Temple's inequality by Wick ordering in two dimensions

(a) A particle in two dimensions has H = −∇² + V with V = x⁴/10 + 2y⁴ + x²y/4 + 4x² + y² (ħ²/2m = 1). E₀ is its lowest energy. Enclose E₀ from the mean and variance of H in a Gaussian.
(b) As in (a), with V = x⁴ + 2y⁴ + x²y/4 + 4x² + y².
(c) As in (a), with V = 2x⁴ + 2y⁴ + x²y/4 + 4x² + y².

Bounds are rounded outwards (lower ones down, upper ones up), and energy variances are rounded up. Gaps and percentages come from the rounded numbers as printed.

(a) The ground state is unchanged by every reversal of coordinates that keeps V; let E₁ be the next such level. With V₀ = 4x² + 4y²,
  V − V₀ = (1/10)(x² + 5y/4)² + 2(y² − 5/6)² + 17y²/96 − 25/18
V₀'s first such excited state is the one that grows as y times its Gaussian, at 2 + 2 + 4 = 8, so E₁ ≥ 8 − 25/18 > 33/5 = ρ. If E₁ ≥ ρ, then (H − E₀)(H − ρ) ≥ 0, so a state of mean energy η < ρ and variance σ² gives Temple's bounds η − σ²/(ρ − η) ≤ E₀ ≤ η.

If a Gaussian φ² gives x the variance α, the Wick powers :x²: = x² − α, :x³: = x³ − 3αx and :x⁴: = x⁴ − 6αx² + 3α² are orthogonal, with ⟨(:xⁿ:)²⟩ = n!αⁿ. Mixed powers are their products. In them, the constant term of Hφ/φ is η and the rest gives σ².

Take φ = e^(−x² − y²), with variances (1/4, 1/4). Then
  Hφ/φ = x⁴/10 + 2y⁴ + x²y/4 − 3y² + 4
    = (1/10):x⁴: + 2:y⁴: + (1/4):x²y: + (3/20):x²: + (1/16):y: + 583/160
  σ² = (1/10)²(3/32) + 2²(3/32) + (1/4)²(1/32) + (3/20)²(1/8) + (1/16)²(1/4) ≤ 0.382
with 98% of that from :y⁴:. So η = 583/160 and E₀ ≥ 583/160 − 0.382/(33/5 − 583/160) > 3.514.

So 3.514 ≤ E₀ ≤ 3.644, a gap of 3.6% of the zero-point energy. Numerically (uncertified) E₀ ≈ 3.6255. On the same scale the lower bound misses it by 3.1%, and the upper by 0.51%.

(b) With V₀ = 4x² + 4y²,
  V − V₀ = (x² − y²/8 − 1/8)² + (127/64)(y² − 97/127)² + (1/4)(xy + x/2)² + 3x²/16 − 149/127
V₀'s first such excited state is the one that grows as y times its Gaussian, at 2 + 2 + 4 = 8, so E₁ ≥ 8 − 149/127 > 34/5 = ρ.

Take φ = e^(−x² − y²), with variances (1/4, 1/4). Then
  Hφ/φ = x⁴ + 2y⁴ + x²y/4 − 3y² + 4
    = :x⁴: + 2:y⁴: + (1/4):x²y: + (3/2):x²: + (1/16):y: + 61/16
  σ² = (3/32) + 2²(3/32) + (1/4)²(1/32) + (3/2)²(1/8) + (1/16)²(1/4) ≤ 0.753
with 50% of that from :y⁴:. So η = 61/16 and E₀ ≥ 61/16 − 0.753/(34/5 − 61/16) > 3.560.

Take φ = e^(−9x²/8 − y²), with variances (2/9, 1/4). Then
  Hφ/φ = x⁴ + 2y⁴ + x²y/4 − 17x²/16 − 3y² + 17/4
    = :x⁴: + 2:y⁴: + (1/4):x²y: + (13/48):x²: + (1/18):y: + 409/108
  σ² = (128/2187) + 2²(3/32) + (1/4)²(2/81) + (13/48)²(8/81) + (1/18)²(1/4) ≤ 0.444
with 84% of that from :y⁴:. So η = 409/108 and E₀ ≥ 409/108 − 0.444/(34/5 − 409/108) > 3.639.

So 3.639 ≤ E₀ ≤ 3.788, a gap of 4.0% of the zero-point energy. Numerically (uncertified) E₀ ≈ 3.7661. On the same scale the lower bounds 3.560 and 3.639 miss it by 5.5% and 3.4%, and the upper bounds 3.813 and 3.788 by 1.2% and 0.58%.

(c) With V₀ = 4x² + 4y²,
  V − V₀ = 2(x² − y²/16 − 1/16)² + (255/128)(y² − 193/255)² + (1/4)(xy + x/2)² + 3x²/16 − 293/255
V₀'s first such excited state is the one that grows as y times its Gaussian, at 2 + 2 + 4 = 8, so E₁ ≥ 8 − 293/255 > 34/5 = ρ.

Take φ = e^(−3x²/2 − y²), with variances (1/6, 1/4). Then
  Hφ/φ = 2x⁴ + 2y⁴ + x²y/4 − 5x² − 3y² + 5
    = 2:x⁴: + 2:y⁴: + (1/4):x²y: − 3:x²: + (1/24):y: + 95/24
  σ² = 2²(1/54) + 2²(3/32) + (1/4)²(1/72) + 3²(1/18) + (1/24)²(1/4) ≤ 0.951
with 53% of that from :x²:. So η = 95/24 and E₀ ≥ 95/24 − 0.951/(34/5 − 95/24) > 3.623.

Take φ = e^(−5x²/4 − y²), with variances (1/5, 1/4). Then
  Hφ/φ = 2x⁴ + 2y⁴ + x²y/4 − 9x²/4 − 3y² + 9/2
    = 2:x⁴: + 2:y⁴: + (1/4):x²y: + (3/20):x²: + (1/20):y: + 783/200
  σ² = 2²(24/625) + 2²(3/32) + (1/4)²(1/50) + (3/20)²(2/25) + (1/20)²(1/4) ≤ 0.533
with 70% of that from :y⁴:. So η = 783/200 and E₀ ≥ 783/200 − 0.533/(34/5 − 783/200) > 3.730.

So 3.730 ≤ E₀ ≤ 3.915, a gap of 4.8% of the zero-point energy. Numerically (uncertified) E₀ ≈ 3.8911. On the same scale the lower bounds 3.623 and 3.730 miss it by 6.9% and 4.1%, and the upper bounds 3.959 and 3.915 by 1.7% and 0.61%.